N-representability conditions along a potential curve: starting from 6 electrons in 5 orbitals of cyanic acid

We compare three geometries.
A. Cyanic acid (CHNO, SMILES OC#N). Bond lengths in Å: O–C 1.28; C–N 1.14.
B. Cyanic acid, with its O–C bond stretched from 1.28 to 1.75 Å. Bond lengths in Å: C–N 1.14.
C. Cyanic acid, with its O–C bond stretched from 1.28 to 2.05 Å. Bond lengths in Å: C–N 1.14.

We keep 6 electrons in 5 atom-centred combinations of RHF/cc-pVDZ orbitals, and freeze the other 16. They are 1 = sp(O→C), 2 = sp(C→O), 3 = sp(N), 4 = p(C), 5 = p(N). At C, 1 = p(O→C), 4 = pz(C) and 5 = pz(N).

H = Σ h_pq E_pq + ½ Σ (pq|rs)(E_pq E_rs − δ_qr E_ps), where E_pq = a_p†a_q + b_p†b_q, and a and b annihilate up and down electrons. Our bounds are for this finite model, defined by these rounded integrals, with h_pq = h_qp, (pq|rs) = (qp|rs) = (rs|pq) and all others zero. Repulsion integrals under 2 were replaced by their mean field. All energies are in millihartree. H leaves out the nuclear repulsion and the frozen electrons' energy, which change with the geometry, so only the gaps can be compared between geometries. Each integral is given at A/B/C.
h11 = −2655/−1986/−1745, h22 = −2591/−2472/−2392, h33 = −2807/−2794/−2774, h44 = −2391/−2289/−2237, h55 = −2655/−2629/−2607, h12 = −668/−246/−123, h13 = −27/−13/−12, h23 = 35/41/44, h45 = −165/−160/−159
(11|11) = 1121/890/818, (11|22) = 603/428/353, (11|33) = 210/174/157, (11|44) = 439/316/268, (11|55) = 253/197/175, (22|22) = 818/760/714, (22|33) = 285/277/273, (22|44) = 628/595/577, (22|55) = 335/323/319, (33|33) = 768/774/776, (33|44) = 327/326/324, (33|55) = 652/663/665, (44|44) = 640/639/636, (44|55) = 388/388/387, (55|55) = 728/748/751
(12|12) = 19/11/8, (14|14) = 3/0/0, (15|15) = 2/0/0, (23|23) = 2/2/2, (24|24) = 77/72/72, (25|25) = 3/4/5, (34|34) = 4/4/4, (35|35) = 91/93/93, (45|45) = 9/8/8
(11|12) = 0/−23/−24, (11|13) = −7/−8/−7, (11|23) = 17/11/8, (11|45) = −30/−11/−7, (22|12) = 38/9/0, (22|13) = −2/−3/−3, (22|23) = 23/19/14, (22|45) = −20/−18/−18, (33|12) = 0/0/−3, (33|13) = −2/0/0, (33|23) = −3/−6/−4, (33|45) = −14/−19/−20, (44|12) = 9/−2/−7, (44|13) = −3/−4/−3, (44|23) = 12/9/5, (44|45) = −3/−3/−4, (55|12) = −2/−2/−4, (55|23) = −2/−6/−7, (55|45) = −4/−8/−9
(14|15) = −2/0/0, (14|24) = −2/0/0, (15|24) = 3/0/0, (15|35) = 2/0/2, (24|25) = −10/−11/−12, (24|34) = −7/−6/−7, (24|35) = 6/6/6, (25|34) = 2/2/2, (25|35) = −8/−10/−11, (34|35) = −11/−12/−12

We want one set of conditions that bounds the energy E of the lowest singlet well at all three geometries. Which are needed where? The variational 2-RDM (two-electron reduced density matrix) lower bound, or bootstrap, is a semidefinite program. Its unknowns are the one- and two-body moments (expectation values), and it minimizes ⟨H⟩ under conditions that the true state meets. The moments that it finds, the minimizer, need not be those of any state. They can be taken real, and averaged over spin rotations and the changes of orbitals' signs that leave H unchanged. We start with the sum rules ⟨N⟩ = 6, ⟨E_pq N⟩ = 6⟨E_pq⟩ and ⟨S²⟩ = 0, and with ⟨O†O⟩ ≥ 0 for every O that removes two electrons (the P condition), adds two (Q) or moves one (G). At each step we try further conditions, going on to larger ones, up to a limit, if none gains much. We shortlist them by their results, and from that list keep the cheapest that lowers the largest gap at least three quarters as much as the best.

For orbital 1, say, α1 = a1†a1, β1 = b1†b1, α1′ = 1 − α1, n1 = E11, m1 = 2 − n1, q1 = n1 − 1, S1 is its spin, and z1 and s1 project on zero and single occupation. Numbers are computed in floating point unless they are called proved. Proved bounds are rounded outwards. Unproved energies and gains can be off by 1 in their last digit, as we round them so that they add up. Working uses the printed numbers, an expectation value given without working uses the unrounded moments, and a 0 may be a small number rounded.

The upper bounds come from trial states. Their main configurations are given as the number of electrons in each orbital, with their weights rounded down.
At A, the lowest singlet eigenvector is at −11168.339, with 11211 33.8%, 20211 20.7%, 11202 13.1%, 02211 7.6%, 20202 7.5%, 11220 6.4%.
At B, the lowest singlet eigenvector is at −9861.780, with 11211 43.5%, 11202 13.1%, 20211 12.0%, 11220 8.9%, 02211 8.4%, 02202 3.1%.
At C, the lowest singlet eigenvector is at −9441.360, with 11211 49.7%, 11202 13.8%, 11220 10.7%, 02211 7.4%, 20211 6.5%, 02202 2.7%.

Step 1. P, Q and G leave gaps of 1.359, 2.800 and 3.971.

We look at A. We show a few of the moments, rounded, in units of 10⁻⁴. We mostly pick ones that differ a lot from the trial state's, or that a test below depends on.
moment | meaning | trial state | minimizer
S1·S4 | spin correlation of sp(O→C) and p(C) | −110 | −158
S1·S5 | spin correlation of sp(O→C) and p(N) | 106 | 157
S2·S4 | spin correlation of sp(C→O) and p(C) | 110 | 162
S2·S5 | spin correlation of sp(C→O) and p(N) | −115 | −163
S4·S5 | spin correlation of p(C) and p(N) | −4738 | −4749
E42² | a pair from sp(C→O) to p(C) | −50 | −81
E53² | a pair from sp(N) to p(N) | −231 | −246
Against the trial state, the minimizer changes the terms of H that move no electrons by −1.94. Among the others, it saves most on moving a pair from sp(C→O) to p(C) (−0.24), then a pair from sp(N) to p(N) (−0.14), then two electrons from sp(C→O) to p(C) and p(N) (−0.07).

To find the numbered tests, we scan thousands of simple inequalities at the minimizer, and pick a few that it breaks, favouring short ones with a large estimated gain.

Erdahl's T2 condition is ⟨O†O + OO†⟩ ≥ 0 for any sum O of products of a creator followed by two annihilators. The three-body terms cancel.
(1) This tests the amplitude for moving two electrons from sp(O→C) and p(C) to sp(C→O) and p(N) with the T2 operators u = b5†a4a5, v = b1†a2a5 and w = b2†a2a4, writing (u,v) for ⟨u†v + vu†⟩.
(u,u) = ⟨α4α5β5′ + α4′α5′β5⟩ = ⟨½ s5 + ⅔ S4·S5⟩ = ½(6335) + ⅔(−4749) = 1.5
(v,v) = ⟨β1′α2α5 + β1α2′α5′⟩ = ⟨¼ − ¼ q1q2 − ¼ q1q5 + ¼ q2q5 + ⅓ S1·S2 + ⅓ S1·S5 + ⅓ S2·S5⟩ = 2500 − ¼(−4465) − ¼(127) + ¼(−80) + ⅓(−4031) + ⅓(157) + ⅓(−163) ≈ 2219
(w,w) = ⟨α2β2′α4 + α2′β2α4′⟩ = ⟨½ s2 + ⅔ S2·S4⟩ = ½(5462) + ⅔(162) = 2839
(u,v) = ⟨−a2†b5†b1a4⟩ = ⟨−⅙ E21E54 − ⅓ E51E24⟩ = −⅙(9358) − ⅓(−4471) ≈ −69
(u,w) = ⟨a2†b5†b2a5⟩ = ⟨−⅔ S2·S5⟩ = −⅔(−163) ≈ 109
(v,w) = ⟨−a5†b2†b1a4⟩ = ⟨−⅓ E21E54 − ⅙ E51E24⟩ = −⅓(9358) − ⅙(−4471) ≈ −2374
For O = 10u − v − w, (O,O) = 100(1.5) + 2219 + 2839 − 20(−69) − 20(109) + 2(−2374) = −340, which is impossible. The trial state gives 104. Mixing in 340/444 ≈ 77% of the trial state would repair it, so alone it can close at most that much of the gap.

We look at B.
moment | meaning | trial state | minimizer
S1·S5 | spin correlation of sp(O→C) and p(N) | 288 | 381
S2·S4 | spin correlation of sp(C→O) and p(C) | 297 | 386
S2·S5 | spin correlation of sp(C→O) and p(N) | −327 | −395
S4·S5 | spin correlation of p(C) and p(N) | −4901 | −4944
E53² | a pair from sp(N) to p(N) | −280 | −325
Against the trial state, the minimizer changes the terms of H that move no electrons by −3.86. Among the others, it saves most on moving a pair from sp(N) to p(N) (−0.42), then two electrons from sp(C→O) to p(C) and p(N) (−0.37), then a pair from sp(C→O) to p(C) (−0.26).

(2) This tests the spins and occupations of sp(C→O), p(C) and p(N) with the T2 operators u = b5†a4a5, v = b4†a4a5 and w = b2†a2a4.
(u,u) = ⟨α4α5β5′ + α4′α5′β5⟩ = ⟨½ s5 + ⅔ S4·S5⟩ = ½(6602) + ⅔(−4944) = 5
(v,v) = ⟨α4β4′α5 + α4′β4α5′⟩ = ⟨½ s4 + ⅔ S4·S5⟩ = ½(6609) + ⅔(−4944) = 8.5
(w,w) = ⟨α2β2′α4 + α2′β2α4′⟩ = ⟨½ s2 + ⅔ S2·S4⟩ = ½(6716) + ⅔(386) ≈ 3615
(u,v) = ⟨b5†b4 − b5†b4α4 − b5†b4α5⟩ = ⟨−½ E54n5 + ½ E54m4⟩ = −½(5151) + ½(5163) = 6
(u,w) = ⟨a2†b5†b2a5⟩ = ⟨−⅔ S2·S5⟩ = −⅔(−395) ≈ 263
(v,w) = ⟨a5†b2†b4a2⟩ = ⟨⅙ E54 + ⅙ E54q2 + ⅓ E24E52⟩ = ⅙(9339) + ⅙(−288) + ⅓(−4566) = −13.5
For O = 15u − 4v − w, (O,O) = 225(5) + 16(8.5) + 3615 − 120(6) − 30(263) + 8(−13.5) = −3842, which is impossible. The trial state gives 1666.

We look at C.
moment | meaning | trial state | minimizer
q2 | excess electrons in sp(C→O) | 464 | 526
S1·S5 | spin correlation of p(O→C) and pz(N) | 435 | 570
S2·S4 | spin correlation of sp(C→O) and pz(C) | 445 | 591
S4·S5 | spin correlation of pz(C) and pz(N) | −4891 | −4950
E53² | a pair from sp(N) to pz(N) | −291 | −356
Against the trial state, the minimizer changes the terms of H that move no electrons by −5.33. Among the others, it saves most on moving a pair from sp(N) to pz(N) (−0.60), then a pair from sp(C→O) to pz(C) (−0.58), then two electrons from sp(C→O) to pz(C) and pz(N) (−0.52).

(3) X = q1 + q2, the electrons in p(O→C) and sp(C→O) less 2, takes integer values, so X² ≥ X.
⟨X⟩ = ⟨q1 + q2⟩ = −52 + 526 = 474
⟨X²⟩ = ⟨2 − s1 − s2 + 2 q1q2⟩ = 20000 − 7786 − 7536 + 2(−2119) = 440
⟨½X(X − 1)⟩ = ½(440) − ½(474) = −17, which is impossible. The trial state gives 8.3.

(4) This tests the spins and occupations of p(O→C), pz(C) and pz(N) with the T2 operators u = b5†a4a5, v = b4†a4a5 and w = b1†a1a4.
(u,u) = ⟨α4α5β5′ + α4′α5′β5⟩ = ⟨½ s5 + ⅔ S4·S5⟩ = ½(6641) + ⅔(−4950) = 20.5
(v,v) = ⟨α4β4′α5 + α4′β4α5′⟩ = ⟨½ s4 + ⅔ S4·S5⟩ = ½(6650) + ⅔(−4950) = 25
(w,w) = ⟨α1β1′α4 + α1′β1α4′⟩ = ⟨½ s1 + ⅔ S1·S4⟩ = ½(7786) + ⅔(−618) = 3481
(u,v) = ⟨b5†b4 − b5†b4α4 − b5†b4α5⟩ = ⟨−½ E54n5 + ½ E54m4⟩ = −½(5032) + ½(5063) = 15.5
(u,w) = ⟨a1†b5†b1a5⟩ = ⟨−⅔ S1·S5⟩ = −⅔(570) = −380
(v,w) = ⟨a5†b1†b4a1⟩ = ⟨⅙ E54 + ⅙ E54q1 + ⅓ E14E51⟩ = ⅙(9255) + ⅙(−107) + ⅓(−4502) = 24
For O = 10u − 4v + w, (O,O) = 100(20.5) + 16(25) + 3481 − 80(15.5) + 20(−380) − 8(24) = −3101, which is impossible. The trial state gives 2346.

T1 is like T2, but for products of three annihilators. Braces limit O to some orbitals. Three sets in braces give the orbitals for each of O's three factors. Doublet or quartet limits O to that spin. We can ask that a few orbitals have a positive reduced density matrix, with only the electron numbers and spins that the other orbitals can complete. Its higher moments are new unknowns, shared with any other condition on those orbitals.
A condition's cost is its number of Lagrange multipliers: one for an equation or inequality, and r(r + 1)/2 for each spin block with r rows, which makes 1000 for P, Q and G. Its gain is the rise in the bound when we add it and solve again.
To search for good orbitals for a type of condition, we estimate the gains of many choices at one geometry, solve with up to three of the most promising, and list the best at that geometry. Other candidates may just take the orbitals of a numbered test. In all we solve with 21 conditions, and list 12.
condition | cost | gain at A | gain at B | gain at C | largest gap
(1) alone | 1 | 0.179 | 0.271 | 0.087 | 3.884
density matrix of {1,2} | 15 | 0.000 | 0.062 | 0.136 | 3.835
doublet T1 on {1,2}{1,2}{4,5} | 36 | 0.296 | 0.932 | 1.504 | 2.467
T1 on {1,2,3} | 37 | 0.050 | 0.154 | 0.305 | 3.666
T1 on {2,4,5} | 37 | 0.000 | 0.152 | 0.536 | 3.435
quartet T2 on {1,2,5}†{2,5}{4,5} | 45 | 0.293 | 0.647 | 0.717 | 3.254
(4) for every choice of orbitals | 60 | 0.000 | 0.317 | 0.437 | 3.534
density matrix of {2,4,5} | 91 | 0.618 | 1.463 | 2.201 | 1.770
density matrix of {1,2,4} | 91 | 0.774 | 1.699 | 2.485 | 1.486
T2 on {2,4,5}†{4}{2,5} | 99 | 0.161 | 0.453 | 0.546 | 3.425
T2 on {1,4,5}†{4}{1,5} | 99 | 0.140 | 0.374 | 0.412 | 3.559
quartet T2 on {1,2,3,4,5}†{2,5}{4,5} | 120 | 0.491 | 1.307 | 1.764 | 2.207
We keep the density matrix of {1,2,4}, and the gaps become 0.585, 1.101 and 1.486.

Step 2. The largest gap is at C.
moment | meaning | trial state | minimizer
q4 | excess electrons in pz(C) | −546 | −516
S1·S4 | spin correlation of p(O→C) and pz(C) | −495 | −549
S1·S5 | spin correlation of p(O→C) and pz(N) | 435 | 487
S4·S5 | spin correlation of pz(C) and pz(N) | −4891 | −4911
E23 | an electron from sp(N) to sp(C→O) | −1897 | −1954

(5) X = q4 + q5, the electrons in pz(C) and pz(N) less 2, takes integer values, so X² ≥ X.
⟨X⟩ = ⟨q4 + q5⟩ = −516 + 600 = 84
⟨X²⟩ = ⟨2 − s4 − s5 + 2 q4q5⟩ = 20000 − 6627 − 6608 + 2(−3355) = 55
⟨½X(X − 1)⟩ = ½(55) − ½(84) = −14.5, which is impossible. The trial state gives 20.7. So alone it can close at most 14.5/35.2 ≈ 41% of the gap.

(6) This tests the amplitude for moving two electrons from sp(C→O) and pz(C) to p(O→C) and pz(N) with the T2 operators u = b5†a4a5, v = b2†a1a5 and w = b2†a2a4.
(u,u) = ⟨α4α5β5′ + α4′α5′β5⟩ = ⟨½ s5 + ⅔ S4·S5⟩ = 30
(v,v) = ⟨α1β2′α5 + α1′β2α5′⟩ = ⟨¼ − ¼ q1q2 + ¼ q1q5 − ¼ q2q5 + ⅓ S1·S2 + ⅓ S1·S5 + ⅓ S2·S5⟩ = 1054
(w,w) = ⟨α2β2′α4 + α2′β2α4′⟩ = ⟨½ s2 + ⅔ S2·S4⟩ = 4100
(u,v) = ⟨−a1†b5†b2a4⟩ = ⟨−⅙ E12E54 − ⅓ E52E14⟩ = 115
(u,w) = ⟨a2†b5†b2a5⟩ = ⟨−⅔ S2·S5⟩ = 360
(v,w) = ⟨a1†a5†a4a2⟩ = ⟨⅙ E12E54 − ⅙ E52E14⟩ = 1847
For O = 7u + v − w, (O,O) = 49(30) + 1054 + 4100 + 14(115) − 14(360) − 2(1847) = −500, which is impossible. The trial state gives 188.

We solve with 17 conditions, and list 8.
condition | cost | gain at A | gain at B | gain at C | largest gap
(5) alone | 1 | 0.000 | 0.000 | 0.068 | 1.418
(6) with any coefficients | 6 | 0.017 | 0.097 | 0.120 | 1.366
(5) for every choice of orbitals | 10 | 0.000 | 0.000 | 0.068 | 1.418
T1 on {3,4,5} | 37 | 0.003 | 0.050 | 0.135 | 1.351
T2 on {1,2} | 39 | 0.000 | 0.000 | 0.000 | 1.486
density matrix of {2,4,5} | 91 | 0.466 | 0.718 | 0.820 | 0.666
quartet T2 on {1,2,3,4,5}†{2,5}{4,5} | 120 | 0.272 | 0.447 | 0.405 | 1.081
doublet T1 on {1,5}{4,5}{1,2,4} | 120 | 0.117 | 0.243 | 0.238 | 1.248
We keep the density matrix of {2,4,5}, and the gaps become 0.119, 0.383 and 0.666.

Step 3. The largest gap is at C.
moment | meaning | trial state | minimizer
m3 | holes in sp(N) | 452 | 481
S1·S3 | spin correlation of p(O→C) and sp(N) | −236 | −251
E13 | an electron from sp(N) to p(O→C) | 1725 | 1775
E23 | an electron from sp(N) to sp(C→O) | −1897 | −1933
E23E31 | electrons from sp(N) to sp(C→O) and from p(O→C) to sp(N) | −163 | −190

(7) This tests the amplitude for moving an electron from p(O→C) to sp(C→O) with the T2 operators u = b3†a1a3, v = b3†a2a3 and w = b3†a4a5.
(u,u) = ⟨α1α3β3′ + α1′α3′β3⟩ = ⟨½ m3 − z3 + ⅔ S1·S3⟩ = 54
(v,v) = ⟨α2α3β3′ + α2′α3′β3⟩ = ⟨½ m3 − z3 + ⅔ S2·S3⟩ = 168
(w,w) = ⟨β3′α4α5 + β3α4′α5′⟩ = ⟨¼ − ¼ q4 − ¼ q5 + ¼ m3q4 + ¼ m3q5 + ¼ q4q5 + ⅓ S3·S4 + ⅓ S3·S5 + ⅓ S4·S5⟩ = 39
(u,v) = ⟨−a2†a1α3′ + a2†a1β3′⟩ = ⟨⅙ E21m3 − ⅓ E23E31⟩ = 97
(u,w) = ⟨a4†a5†a3a1⟩ = ⟨⅙ E41E53 − ⅙ E51E43⟩ = −5
(v,w) = ⟨a4†a5†a3a2⟩ = ⟨⅙ E42E53 − ⅙ E52E43⟩ = 9
For O = 7u − 4v + 2w, (O,O) = 49(54) + 16(168) + 4(39) − 56(97) + 28(−5) − 16(9) = −226, which is impossible. The trial state gives 62. So alone it can close at most 226/288 ≈ 78% of the gap.

We solve with 24 conditions, and list 11. From a long list like this one we also drop some at random, but never the best of all at that geometry.
condition | cost | gain at A | gain at B | gain at C | largest gap
(7) alone | 1 | 0.000 | 0.000 | 0.007 | 0.659
density matrix of {1,3} | 15 | 0.000 | 0.000 | 0.000 | 0.666
T1 on {1,2,3} | 37 | 0.000 | 0.002 | 0.019 | 0.647
T2 on {3}†{3,5}{1,2,4} | 99 | 0.000 | 0.003 | 0.007 | 0.659
doublet T1 on {1,2}{1,2,5}{2,3,5} | 136 | 0.000 | 0.005 | 0.024 | 0.642
T1 on {1,2,3,5} | 220 | 0.000 | 0.008 | 0.032 | 0.634
quartet T2 on {1,2,4,5} | 300 | 0.016 | 0.016 | 0.042 | 0.624
T2 on {1,2,3}†{2,3}{1,2,3} | 345 | 0.000 | 0.003 | 0.013 | 0.653
density matrices of {1,2,3}, {1,2,5}, {1,3,4} and {1,3,5} | 364 | 0.035 | 0.083 | 0.169 | 0.497
T1 on {1,2,4}{1,2,4}{2,3,4,5} | 379 | 0.026 | 0.037 | 0.065 | 0.601
all of T1 | 875 | 0.068 | 0.155 | 0.287 | 0.379
We keep all of T1, and the gaps become 0.051, 0.228 and 0.379.

T2′ extends T2 by letting each of its two squares add its own single annihilators, on any of the same orbitals, to O.
The non-parallelity error, the largest gap less the smallest, has gone from 2.612 to 0.328. For comparison, P, Q and G would leave 0.082, 0.303 and 0.553 with all of T1 at a cost of 875, or 0.001, 0.024 and 0.056 with all of T2′ at a cost of 10455.

For the conditions that we kept, the Lagrange multipliers write H as a constant plus terms with nonnegative expectation values (a sum-of-squares certificate, too long to print). Rounding them and the trial states, checking in exact arithmetic and rounding the result outwards proves −11168.391 ≤ E(A) ≤ −11168.339, −9862.009 ≤ E(B) ≤ −9861.780 and −9441.739 ≤ E(C) ≤ −9441.359.
Evaluating the certificate in the trial state shows where the remaining gap at C is, rounded so as to add up: 0.032 in Q, 0.208 in G, 0.010 in the density matrix of {1,2,4}, 0.032 in the density matrix of {2,4,5} and 0.097 in all of T1. The other condition has under 0.001.